A particle in a polyiamond of 35 triangles

·· ·· ▲A ·· ▲B ▼C ▲D ·· ·· ··
·· ▲E ▼F ▲G ▼H ▲I ▼J ▲K ▼L ··
▲M ▼N ▲O ▼P ▲Q ▼R ▲S ▼T ▲U ▼V
▼W ·· ▼X ▲Y ▼Z ▲a ▼b ▲c ▼d ··
·· ·· ·· ▼e ·· ▼f ▲g ▼h ▲i ··

These equilateral triangles of side 1 are joined along their common edges. Bound the lowest eigenvalue λ₁ of the continuum −∇² with hard walls. How fast do the bounds converge?

Bounds are rounded outwards (lower ones down, upper ones up), and the tabulated levels μ are rounded down. Gaps and errors come from the printed numbers.

The area is 35√3/4, so Faber–Krahn gives λ₁ ≥ 1.198. Along the three lattice directions, chord lengths ℓ are at most (5, 5, 4) in P, Q, R and S; (5, 4, 4) in G, H, I, T, Z, a and b; (4, 4, 4) in J and K. Each chord costs at least π²/ℓ², |∇ψ|² is 2/3 of the three squared derivatives' sum, and no triangle, listed or not, has a smaller Σ1/ℓ² than the first, so λ₁ ≥ (2π²/3)(1/25 + 1/25 + 1/16) ≥ 0.9376.

Crouzeix–Raviart functions are linear on each triangle and match only at edge midpoints. Their lowest level μ obeys μu = 16u − 4s, where s sums u over the other edges of an edge's two triangles. By Collatz–Wielandt, the largest s/u for any positive u on the 42 inner edges bounds μ from below:

edge | u | s | s/u ≤
AF | 22 | 27 + 51 = 78 | 3.546
BC | 16 | 42 + 15 = 57 | 3.563
BH | 42 | 16 + 65 + 73 = 154 | 3.667
CD | 15 | 16 + 38 = 54 | 3.600
DJ | 38 | 15 + 70 + 54 = 139 | 3.658
EF | 27 | 22 + 24 + 51 = 97 | 3.593
EN | 24 | 27 + 19 + 40 = 86 | 3.584
FG | 51 | 22 + 27 + 65 + 73 = 187 | 3.667
GH | 65 | 42 + 51 + 73 + 73 = 239 | 3.677
GP | 73 | 51 + 65 + 65 + 88 = 269 | 3.685
HI | 73 | 42 + 65 + 70 + 92 = 269 | 3.685
IJ | 70 | 38 + 73 + 92 + 54 = 257 | 3.672
IR | 92 | 73 + 70 + 99 + 97 = 339 | 3.685
JK | 54 | 38 + 70 + 31 + 60 = 199 | 3.686
KL | 31 | 54 + 60 = 114 | 3.678
KT | 60 | 54 + 31 + 81 + 53 = 219 | 3.650
MN | 19 | 24 + 6 + 40 = 70 | 3.685
MW | 6 | 19 | 3.167
NO | 40 | 24 + 19 + 65 + 38 = 146 | 3.650
OP | 65 | 73 + 40 + 38 + 88 = 239 | 3.677
OX | 38 | 40 + 65 + 34 = 139 | 3.658
PQ | 88 | 73 + 65 + 99 + 87 = 324 | 3.682
QR | 99 | 92 + 88 + 87 + 97 = 364 | 3.677
QZ | 87 | 88 + 99 + 60 + 72 = 319 | 3.667
RS | 97 | 92 + 99 + 81 + 85 = 357 | 3.681
ST | 81 | 60 + 97 + 85 + 53 = 295 | 3.642
Sb | 85 | 97 + 81 + 72 + 63 = 313 | 3.683
TU | 53 | 60 + 81 + 23 + 31 = 195 | 3.680
UV | 23 | 53 + 31 = 84 | 3.653
Ud | 31 | 53 + 23 + 36 = 112 | 3.613
XY | 34 | 38 + 60 + 26 = 124 | 3.648
YZ | 60 | 87 + 34 + 26 + 72 = 219 | 3.650
Ye | 26 | 34 + 60 = 94 | 3.616
Za | 72 | 87 + 60 + 72 + 44 = 263 | 3.653
ab | 72 | 85 + 72 + 44 + 63 = 264 | 3.667
af | 44 | 72 + 72 + 18 = 162 | 3.682
bc | 63 | 85 + 72 + 36 + 37 = 230 | 3.651
cd | 36 | 31 + 63 + 37 = 131 | 3.639
ch | 37 | 63 + 36 + 20 + 16 = 135 | 3.649
fg | 18 | 44 + 20 = 64 | 3.556
gh | 20 | 37 + 18 + 16 = 71 | 3.550
hi | 16 | 37 + 20 = 57 | 3.563

So μ ≥ 16 − 4×199/54 = 34/27, from JK. Liu's bound 1/λ₁ ≤ 1/μ + (0.1893h)² allows for what such functions miss on triangles of side h. With h = 1 it gives λ₁ ≥ 1.204. From above, take a continuous piecewise linear ψ with these values on the lattice with h = 1/2, where dots lie on the wall:

             ·       ·   ·   ·
           ·   ·   ·   4   4   ·
         ·   2   ·   7   9   7   ·   ·   ·
       ·   4   7  11  14  14   9   3   ·
     ·   4   9  14  18  19  16  10   ·   ·   ·
   ·   2   6  12  17  20  19  15   8   3   ·
 ·   0   ·   7  13  17  18  17  12   5   ·
   ·   ·   ·   6   9  12  14  12   6   ·
     ·       ·   3   ·   7   8   6   ·
               ·   ·   ·   4   4   2   ·
                 ·       ·   ·   ·   ·   ·

With Σψ² = 5869 and Σψψ′ = 15813 over neighbouring pairs, λ₁ ≤ 32(17607 − 15813)/(17607 + 15813) ≤ 1.718. On finer meshes, the same two methods give:

h | edges | μ | lower | upper | gap/upper | time
1/2 | 189 | 1.467853 | 1.4488 | 1.7052 | 15% | 9 ms
1/4 | 798 | 1.52651 | 1.52130 | 1.61813 | 6.0% | 20 ms
1/8 | 3276 | 1.55084 | 1.54949 | 1.58772 | 2.4% | 40 ms
1/16 | 13272 | 1.560966 | 1.56062 | 1.57621 | 0.99% | 0.5 s (also bounding λ₂ to λ₅)

Given λ₂ ≥ 3.38 from the last mesh, Lehmann–Goerisch with 2957 quartic functions narrows this to 1.568328 ≤ λ₁ ≤ 1.568396.

Against λ₁ ≈ 1.56836, halving h divides the lower bound's error by 2.54, 2.49 and 2.44 in turn, and the upper bound's by 2.75, 2.57 and 2.47. The widest corners are 300°, where ψ grows as r^(3/5), so the factor should tend to 2^(6/5) = 2.30 rather than 4.